Temple's bound for H₅⁴⁺ as a piece of the simple cubic lattice

Nuclei 1–5, each of charge 1, are fixed at (0,0,1), (1,0,0), (1,0,1), (1,1,1) and (2,1,1), in units of 2. An electron in ℝ³, at distances r₁, …, r₅ from them, has H = −½Δ − 1/r₁ − … − 1/r₅ in atomic units. We enclose its ground energy E from a trial function's mean ⟨H⟩ and variance σ².

Bounds are rounded outwards (lower ones down, upper ones up), and gaps come from the printed numbers. Each basis's ⟨H⟩ and Eckart's numerator are rounded up, and ρ and Eckart's denominator down.

The point group is C₁, and no two sites are equivalent. The distances, which the sums use unrounded, are
site | to 1 | to 2 | to 3 | to 4 | to 5 | others' charge/distance, summed | ⟨H⟩ in its 1s orbital
1 | 0 | 2.83 | 2 | 2.83 | 4.47 | 1.43 | −1.89
2 | 2.83 | 0 | 2 | 2.83 | 3.46 | 1.50 | −1.96
3 | 2 | 2 | 0 | 2 | 2.83 | 1.85 | −2.27
4 | 2.83 | 2.83 | 2 | 0 | 2 | 1.71 | −2.14
5 | 4.47 | 3.46 | 2.83 | 2 | 0 | 1.37 | −1.83

If ρ is at most the next level, then ⟨(H−E)(H−ρ)⟩ ≥ 0, so E ≥ ⟨H⟩ − σ²/(ρ − ⟨H⟩) once ⟨H⟩ < ρ. Birman–Schwinger with N Sturmian shells on each of the 5 sites and a bounded tail certifies these floors under the first three levels:
N | lowest | second | third | time
2 | −2.96 | −2.80 | −2.73 | 20 ms
4 | −2.52 | −2.09 | −1.92 | 40 ms
6 | −2.49 | −2.03 | −1.85 | 0.2 s
8 | −2.48 | −2.02 | −1.83 | 1.2 s
9 | −2.478 | −2.010 | −1.826 | 2.3 s
So take ρ = −2.01.

As a first trial function u, add up
3e^(−1.2r₁²);
4e^(−1.2r₂²);
2e^(−0.15r₃²) + 10e^(−1.2r₃²);
e^(−0.15r₄²) + 7e^(−1.2r₄²);
2e^(−1.2r₅²).
With T = −½Δ and V = T − H, normalized u has ⟨T⟩ = 0.627, ⟨V⟩ = 2.972, ‖Tu‖² = 1.434, 2⟨Tu,Vu⟩ = 5.365 and ⟨V²⟩ = 10.168. So ⟨H⟩ is in [−2.345, −2.344] and σ² = ‖Hu‖² − ⟨H⟩² ≈ 1.434 − 5.365 + 10.168 − 5.498, from unrounded integrals, is at most 0.739, which gives E ≥ −2.345 − 0.739/0.334 ≥ −4.56.

Now give each site Gaussians with exponents 0.03×2.5ʲ, j = 0–31 for s, 1–10 for p, 1–6 for d and 2–4 for f; the interval integrals take 8.0 s. Temple uses the Ritz vector, and Lehmann's bound is Temple's maximized over the basis, which grows in j or in angular momentum, whichever gives the smaller σ². The split is the percentage of σ² within 0.1 of a site, from 0.1 to 1, and beyond 1 (uncertified).
basis | size | ⟨H⟩ | σ² ≤ | split | Temple | Lehmann | its gap/(−E)
s, j≤3 | 20 | −2.390 | 0.511 | 33/51/16 | −3.74 | −3.63 | 50%
s, j≤6 | 35 | −2.435 | 0.322 | 68/20/12 | −3.20 | −3.10 | 27%
s, j≤10 | 55 | −2.437 | 0.121 | 41/26/33 | −2.73 | −2.70 | 11%
sp, j≤10 | 205 | −2.4732 | 0.0488 | 94/3/3 | −2.579 | −2.574 | 4.1%
sp, j≤15 | 230 | −2.4732 | 0.00745 | 65/13/22 | −2.490 | −2.489 | 0.64%
sp, j≤20 | 255 | −2.47322 | 0.00317 | 16/32/52 | −2.4801 | −2.4794 | 0.25%
spd, j≤20 | 405 | −2.47383 | 0.000623 | 79/11/10 | −2.4752 | −2.4752 | 0.055%
spd, j≤25 | 430 | −2.473838 | 0.000190 | 31/35/34 | −2.47425 | −2.47419 | 0.014%
spdf, j≤25 | 535 | −2.473850 | 8.05×10⁻⁵ | 66/19/15 | −2.47403 | −2.47401 | 0.0065%
spdf, j≤31 | 565 | −2.4738501 | 3.41×10⁻⁵ | 20/44/36 | −2.473924 | −2.473904 | 0.0022%
In the last row Temple's bound is 3.41×10⁻⁵/0.464 ≈ 7.3×10⁻⁵ under ⟨H⟩, and beats the Sturmian floor −2.478.

Raising the top exponent from 286 to 27940 divides σ² by 6.6 and lifts Temple's bound by 0.089, while the unrounded ⟨H⟩ moves by 6×10⁻⁶. A missing cusp costs variance in proportion to (charge × ψ)² at the site. The best ψ has |ψ| = 0.18 at {1}, |ψ| = 0.21 at {2}, |ψ| = 0.49 at {3}, |ψ| = 0.34 at {4} and |ψ| = 0.12 at {5}, which, counting every site, predicts shares of 7%, 10%, 54%, 26% and 3%; within 0.1 of the sites, the row sp, j≤10 has 7%, 10%, 54%, 26% and 3%.

Leaving out some of the 565 functions moves the two unrounded bounds as follows:
left out | ⟨H⟩ rises by | Lehmann falls by
j>10 | 6.0×10⁻⁶ | 0.094
exponents up to 0.075 | 2.6×10⁻⁷ | 3.5×10⁻⁶
p | 0.0015 | 0.020
d | 0.00039 | 0.0029
f | 1.1×10⁻⁵ | 0.00019
those on {1} | 0.0029 | 0.0035
those on {2} | 0.0042 | 0.0067
those on {3} | 0.021 | 0.048
those on {4} | 0.011 | 0.0088
those on {5} | 0.0016 | 0.0012

The second level's floor from N = 2, −2.80, is under E itself and can't serve as ρ. With ρ = −2.09 from N = 4, Temple's last gap would be 8.9×10⁻⁵ in place of 7.3×10⁻⁵. Lehmann's method with two levels under ρ = −1.83 gives E ≥ −2.473889. Its floor for the second level, with the second Ritz value, puts that level in [−2.00318, −2.00305], which is [0.47067, 0.47084] above E. By Eckart's inequality, at most (⟨H⟩ − E)/(ρ − E) ≤ 3.9×10⁻⁵/0.463 ≤ 8.5×10⁻⁵ of the last Ritz vector's squared norm lies outside the true state. Altogether −2.473889 ≤ E ≤ −2.4738501.